Ground state of a quantum tree with five Dirichlet ends

The wires are AB, CD, CE, EG of length 1; DF, FH, FI, JK, AO, DO, EO, HO of length 2; AC, HJ, JO of length 4. On each, the Hamiltonian is −d²/dx². At an end marked O, ψ = 0. At the vertices A to K, ψ is continuous and its outgoing slopes add up to zero. Bound the lowest level λ₁.

Bounds are rounded outwards (lower ones down, upper ones up), and the tabulated energies are rounded up. Gaps come from the printed bounds.

The total length is 32, and cutting AB, EG, FI or JK would isolate a part from O, so rearrangement onto an interval with one free end gives λ₁ ≥ π²/4096 ≥ 0.00240.

The torsion function w solves −w″ = 1. Its vertex values, named after the vertices, obey Σ(own − neighbour's)/ℓ = Σℓ/2, summed over a vertex's wires, of lengths ℓ:

7A − 4B − C = 14
−2A + 2B = 1
−A + 9C − 4D − 4E = 12
−2C + 4D − F = 5
−2C + 5E − 2G = 4
−D + 3F − H − I = 6
−2E + 2G = 1
−2F + 5H − J = 16
−F + I = 2
−H + 4J − 2K = 20
−J + K = 2

So (A, B, C, D, E, F, G, H, I, J, K) = (928, 979, 1152, 1116, 938, 1650, 989, 1368, 1854, 1908, 2112)/102.

wire | ℓ | w, with x from the first end | maximum | ∫w | ∫w²
AB | 1 | 464/51 + x − x²/2 | 9.598 at B | 9.43 | 89.0
AC | 4 | 464/51 + 130x/51 − x²/2 | 12.35 at x = 130/51 | 784/17 | 534.7
CD | 1 | 192/17 + 5x/34 − x²/2 | 11.30 at x = 5/34 | 11.20 | 125.5
CE | 1 | 192/17 − 163x/102 − x²/2 | 192/17 at C | 10.33 | 107.0
DF | 2 | 186/17 + 123x/34 − x²/2 | 275/17 at F | 27.78 | 390.6
EG | 1 | 469/51 + x − x²/2 | 9.696 at G | 162/17 | 90.8
FH | 2 | 275/17 − 13x/34 − x²/2 | 275/17 at F | 30.25 | 459.0
FI | 2 | 275/17 + 2x − x²/2 | 309/17 at I | 35.02 | 613.9
HJ | 4 | 228/17 + 113x/34 − x²/2 | 18.93 at x = 113/34 | 69.57 | 1220.7
JK | 2 | 318/17 + 2x − x²/2 | 352/17 at K | 40.08 | 803.9
AO | 2 | 464/51 − 181x/51 − x²/2 | 9.098 at A | 166/17 | 61.5
DO | 2 | 186/17 − 76x/17 − x²/2 | 186/17 at D | 11.61 | 87.4
EO | 2 | 469/51 − 367x/102 − x²/2 | 9.196 at E | 9.86 | 62.8
HO | 2 | 228/17 − 97x/17 − x²/2 | 228/17 at H | 14.08 | 129.1
JO | 4 | 318/17 − 91x/34 − x²/2 | 318/17 at J | 42.75 | 574.8

For a positive function, the least value of −w″/w is a lower bound (Barta), so λ₁ ≥ 1/max w ≥ 0.04829. As a trial state, w gives λ₁ ≤ ∫w/∫w² ≈ 377.4/5351, at most 0.07053.

Grounding one more vertex (ψ = 0 there) gives a lowest level of at most λ₂. The new torsion function peaks at 20.51 for A, 20.58 for B, 928/47 for C, 134/7 for D, 20.21 for E, 154/9 for F, 20.42 for G, 14 for H, 18.85 for I, 741/49 for J and 16.37 for K. With H grounded it has A = 328/39, B = 695/78, C = 120/13, D = 102/13, E = 305/39, F = 103/13, G = 649/78, I = 129/13, J = 12, K = 14 and peaks at K, so Barta gives λ₂ ≥ 0.0714.

With more digits, the energy of w is 377.373/5350.75 ≈ 0.070527, and its variance is 32/5350.75 − 0.070527² ≈ 0.0010064. Temple's bound is 0.070527 − 0.0010064/(0.0714 − 0.070527), which leaves nothing. Each further step solves −v″ = w and replaces w by v. The table gives its energy and variance, and Temple's bound both with λ₂ ≥ 0.0714 and with λ₂ ≥ 0.11, which an exact count of levels proves.

step | upper | variance | lower, with 0.0714 | with 0.11 | smaller gap/upper | time so far
1 | 0.07053 | 0.0010064 | no bound | 0.04503 | 36% | <1 ms
2 | 0.0667896 | 8.109×10⁻⁵ | 0.04920 | 0.06491 | 2.8% | 2 ms
3 | 0.065728 | 2.54×10⁻⁵ | 0.06124 | 0.06515 | 0.88% | 4 ms
4 | 0.06538 | 8.5×10⁻⁶ | 0.06396 | 0.06518 | 0.31% | 6 ms

With the bound on λ₂ at 1.68 times the last energy, this converges slowly. On a wire of length ℓ, a solution of energy k² is fixed by its end values, which allows an exact count. The number of levels below k² is Σ⌊kℓ/π⌋ plus the number of negative Gaussian pivots of the vertex matrix with diagonal Σ cot kℓ and off-diagonals −1/sin kℓ.

Here every kℓ is below π, so only the pivots count.

k | pivots, A to K | count
0.2553 | 6.23, 1.31, 7.63, 5.35, 6.60, 4.48, 1.41, 3.22, 0.526, 2.35, 0.00038 | 0
0.2554 | 6.23, 1.31, 7.63, 5.34, 6.60, 4.48, 1.41, 3.21, 0.525, 2.34, −0.0011 | 1

The count alone gives 0.065178 ≤ λ₁ ≤ 0.065230. The iteration's best lower bound is sharper, so in all 0.06518 ≤ λ₁ ≤ 0.065230.